Kerr modes with hopping on a graph of five sites and five bonds

The a are boson annihilation operators, with no limit on the numbers n = a†a. Enclose the lowest eigenvalue E₀ of
  (a) H = −8a₁†a₁ − 2a₄†a₄ − 2a₅†a₅ + a₁†²a₁² + a₂†²a₂² + a₃†²a₃² + 2a₄†²a₄² + 3a₅†²a₅² − (6a₁ + 3a₂ + 3a₃ + 8a₄ + 3a₅ + 3a₂†a₁ + 3a₃†a₁ + 3a₄†a₂ + 3a₄†a₃ + 4a₅†a₄ + h.c.)
  (b) H = 2a₃†a₃ − 8a₄†a₄ + a₁†²a₁² + a₂†²a₂² + 3a₃†²a₃² + 2a₄†²a₄² + 3a₅†²a₅² − (8a₁ + 8a₄ + 6a₅ + a₂†a₁ + 2a₃†a₁ + 2a₄†a₂ + 2a₄†a₃ + a₅†a₄ + h.c.)
  (c) H = 2a₄†a₄ + 6a₅†a₅ + a₁†²a₁² + 2a₂†²a₂² + 2a₃†²a₃² + 2a₄†²a₄² + a₅†²a₅² − (3a₁ + 3a₂ + 3a₃ + 6a₄ + 4a₅ + 3a₂†a₁ + 3a₃†a₁ + a₄†a₂ + a₄†a₃ + 2a₅†a₄ + h.c.)
  (d) H = a₁†a₁ + 2a₂†a₂ + 2a₃†a₃ + 4a₄†a₄ + 4a₅†a₅ + 3a₁†²a₁² + a₂†²a₂² + a₃†²a₃² + a₄†²a₄² + a₅†²a₅² − (8a₁ + 12a₂ + 12a₃ + 12a₄ + 3a₅ + a₂†a₁ + a₃†a₁ + 2a₄†a₂ + 2a₄†a₃ + 2a₅†a₄ + h.c.)

Bounds are rounded outwards (lower ones down, upper ones up). Percentages come from the rounded numbers as printed.

(a) With |A|² = A†A, put each term that changes the n's into a square:
  (1/4)|3a₁ − 4a₂|² = (9/4)a₁†a₁ + 4a₂†a₂ − (3a₂†a₁ + h.c.)
  (1/4)|3a₁ − 4a₃|² = (9/4)a₁†a₁ + 4a₃†a₃ − (3a₃†a₁ + h.c.)
  3|a₂ − a₄|² = 3a₂†a₂ + 3a₄†a₄ − (3a₄†a₂ + h.c.)
  3|a₃ − a₄|² = 3a₃†a₃ + 3a₄†a₄ − (3a₄†a₃ + h.c.)
  (2/3)|2a₄ − 3a₅|² = (8/3)a₄†a₄ + 6a₅†a₅ − (4a₅†a₄ + h.c.)
  2|−3 + a₁|² = 18 + 2a₁†a₁ − (6a₁ + h.c.)
  (3/2)|−2 + a₂|² = 6 + (3/2)a₂†a₂ − (3a₂ + h.c.)
  (3/2)|−2 + a₃|² = 6 + (3/2)a₃†a₃ − (3a₃ + h.c.)
  4|−2 + a₄|² = 16 + 4a₄†a₄ − (8a₄ + h.c.)
  (1/2)|−3 + 2a₅|² = 9/2 + 2a₅†a₅ − (3a₅ + h.c.)
Since a†²a² = n(n − 1), what is left is −101/2 and a function of each whole number n:
  n₁(n₁ − 1) − (29/2)n₁ ≥ −60, at n₁ = 8
  n₂(n₂ − 1) − (17/2)n₂ ≥ −45/2, at n₂ = 5
  n₃(n₃ − 1) − (17/2)n₃ ≥ −45/2, at n₃ = 5
  2n₄(n₄ − 1) − (44/3)n₄ ≥ −104/3, at n₄ = 4
  3n₅(n₅ − 1) − 10n₅ ≥ −14, at n₅ = 2
The squares are nonnegative, so adding all this gives E₀ ≥ −1225/6 ≥ −204.1667.

For an upper bound, take coherent states with α = (2.8, 2, 2, 2, 1.4), which replace each a and a† by its α. Then ⟨H⟩ = −8·7.84 − 2·4 − 2·1.96 + 61.4656 + 16 + 16 + 2·16 + 3·3.8416 − 12·2.8 − 6·2 − 6·2 − 16·2 − 6·1.4 − 6·5.6 − 6·5.6 − 6·4 − 6·4 − 8·2.8 = −173.2496.

Hence −204.1667 ≤ E₀ ≤ −173.2496, a gap of 18% of the trial energy's depth below the vacuum (at 0).

(b) Take
  |a₁ − a₂|² = a₁†a₁ + a₂†a₂ − (a₂†a₁ + h.c.)
  |a₁ − 2a₃|² = a₁†a₁ + 4a₃†a₃ − (2a₃†a₁ + h.c.)
  (1/3)|3a₂ − 2a₄|² = 3a₂†a₂ + (4/3)a₄†a₄ − (2a₄†a₂ + h.c.)
  |2a₃ − a₄|² = 4a₃†a₃ + a₄†a₄ − (2a₄†a₃ + h.c.)
  (1/6)|2a₄ − 3a₅|² = (2/3)a₄†a₄ + (3/2)a₅†a₅ − (a₅†a₄ + h.c.)
  4|−2 + a₁|² = 16 + 4a₁†a₁ − (8a₁ + h.c.)
  4|−2 + a₄|² = 16 + 4a₄†a₄ − (8a₄ + h.c.)
  (1/2)|−4 + 3a₅|² = 8 + (9/2)a₅†a₅ − (6a₅ + h.c.)
What is left is −40 and
  n₁(n₁ − 1) − 6n₁ ≥ −12, at n₁ = 3
  n₂(n₂ − 1) − 4n₂ ≥ −6, at n₂ = 2
  3n₃(n₃ − 1) − 6n₃ ≥ −6, at n₃ = 1
  2n₄(n₄ − 1) − 15n₄ ≥ −36, at n₄ = 4
  3n₅(n₅ − 1) − 6n₅ ≥ −6, at n₅ = 1
So E₀ ≥ −106.

For an upper bound, take coherent states with α = (1.8, 1.4, 1, 2, 1). Then ⟨H⟩ = 2 − 8·4 + 10.4976 + 3.8416 + 3 + 2·16 + 3 − 16·1.8 − 16·2 − 12 − 2·2.52 − 4·1.8 − 4·2.8 − 4·2 − 2·2 = −85.9008.

Hence −106 ≤ E₀ ≤ −85.9008, a gap of 23% of the trial energy's depth below the vacuum (at 0).

(c) Take
  (1/4)|3a₁ − 4a₂|² = (9/4)a₁†a₁ + 4a₂†a₂ − (3a₂†a₁ + h.c.)
  (1/4)|3a₁ − 4a₃|² = (9/4)a₁†a₁ + 4a₃†a₃ − (3a₃†a₁ + h.c.)
  |a₂ − a₄|² = a₂†a₂ + a₄†a₄ − (a₄†a₂ + h.c.)
  |a₃ − a₄|² = a₃†a₃ + a₄†a₄ − (a₄†a₃ + h.c.)
  (1/3)|2a₄ − 3a₅|² = (4/3)a₄†a₄ + 3a₅†a₅ − (2a₅†a₄ + h.c.)
  (3/2)|−2 + a₁|² = 6 + (3/2)a₁†a₁ − (3a₁ + h.c.)
  (1/2)|−3 + 2a₂|² = 9/2 + 2a₂†a₂ − (3a₂ + h.c.)
  (1/2)|−3 + 2a₃|² = 9/2 + 2a₃†a₃ − (3a₃ + h.c.)
  |−3 + 2a₄|² = 9 + 4a₄†a₄ − (6a₄ + h.c.)
  4|−1 + a₅|² = 4 + 4a₅†a₅ − (4a₅ + h.c.)
What is left is −28 and
  n₁(n₁ − 1) − 6n₁ ≥ −12, at n₁ = 3
  2n₂(n₂ − 1) − 7n₂ ≥ −10, at n₂ = 2
  2n₃(n₃ − 1) − 7n₃ ≥ −10, at n₃ = 2
  2n₄(n₄ − 1) − (16/3)n₄ ≥ −20/3, at n₄ = 2
  n₅(n₅ − 1) − n₅ ≥ −1, at n₅ = 1
So E₀ ≥ −203/3 ≥ −67.6667.

For an upper bound, take coherent states with α = (1.8, 1.4, 1.4, 1.2, 0.8). Then ⟨H⟩ = 2·1.44 + 6·0.64 + 10.4976 + 2·3.8416 + 2·3.8416 + 2·2.0736 + 0.4096 − 6·1.8 − 6·1.4 − 6·1.4 − 12·1.2 − 8·0.8 − 6·2.52 − 6·2.52 − 2·1.68 − 2·1.68 − 4·0.96 = −52.0592.

Hence −67.6667 ≤ E₀ ≤ −52.0592, a gap of 30% of the trial energy's depth below the vacuum (at 0).

(d) Take
  (1/6)|3a₁ − 2a₂|² = (3/2)a₁†a₁ + (2/3)a₂†a₂ − (a₂†a₁ + h.c.)
  (1/6)|3a₁ − 2a₃|² = (3/2)a₁†a₁ + (2/3)a₃†a₃ − (a₃†a₁ + h.c.)
  2|a₂ − a₄|² = 2a₂†a₂ + 2a₄†a₄ − (2a₄†a₂ + h.c.)
  2|a₃ − a₄|² = 2a₃†a₃ + 2a₄†a₄ − (2a₄†a₃ + h.c.)
  |a₄ − 2a₅|² = a₄†a₄ + 4a₅†a₅ − (2a₅†a₄ + h.c.)
  (4/3)|−3 + 2a₁|² = 12 + (16/3)a₁†a₁ − (8a₁ + h.c.)
  6|−2 + a₂|² = 24 + 6a₂†a₂ − (12a₂ + h.c.)
  6|−2 + a₃|² = 24 + 6a₃†a₃ − (12a₃ + h.c.)
  6|−2 + a₄|² = 24 + 6a₄†a₄ − (12a₄ + h.c.)
  (1/2)|−3 + 2a₅|² = 9/2 + 2a₅†a₅ − (3a₅ + h.c.)
What is left is −177/2 and
  3n₁(n₁ − 1) − (22/3)n₁ ≥ −26/3, at n₁ = 2
  n₂(n₂ − 1) − (20/3)n₂ ≥ −44/3, at n₂ = 4
  n₃(n₃ − 1) − (20/3)n₃ ≥ −44/3, at n₃ = 4
  n₄(n₄ − 1) − 7n₄ ≥ −16, at n₄ = 4
  n₅(n₅ − 1) − 2n₅ ≥ −2, at n₅ = 1
So E₀ ≥ −289/2 = −144.5.

For an upper bound, take coherent states with α = (1.2, 1.8, 1.8, 2, 1). Then ⟨H⟩ = 1.44 + 2·3.24 + 2·3.24 + 4·4 + 4 + 3·2.0736 + 10.4976 + 10.4976 + 16 + 1 − 16·1.2 − 24·1.8 − 24·1.8 − 24·2 − 6 − 2·2.16 − 2·2.16 − 4·3.6 − 4·3.6 − 4·2 = −126.424.

Hence −144.5 ≤ E₀ ≤ −126.424, a gap of 14% of the trial energy's depth below the vacuum (at 0).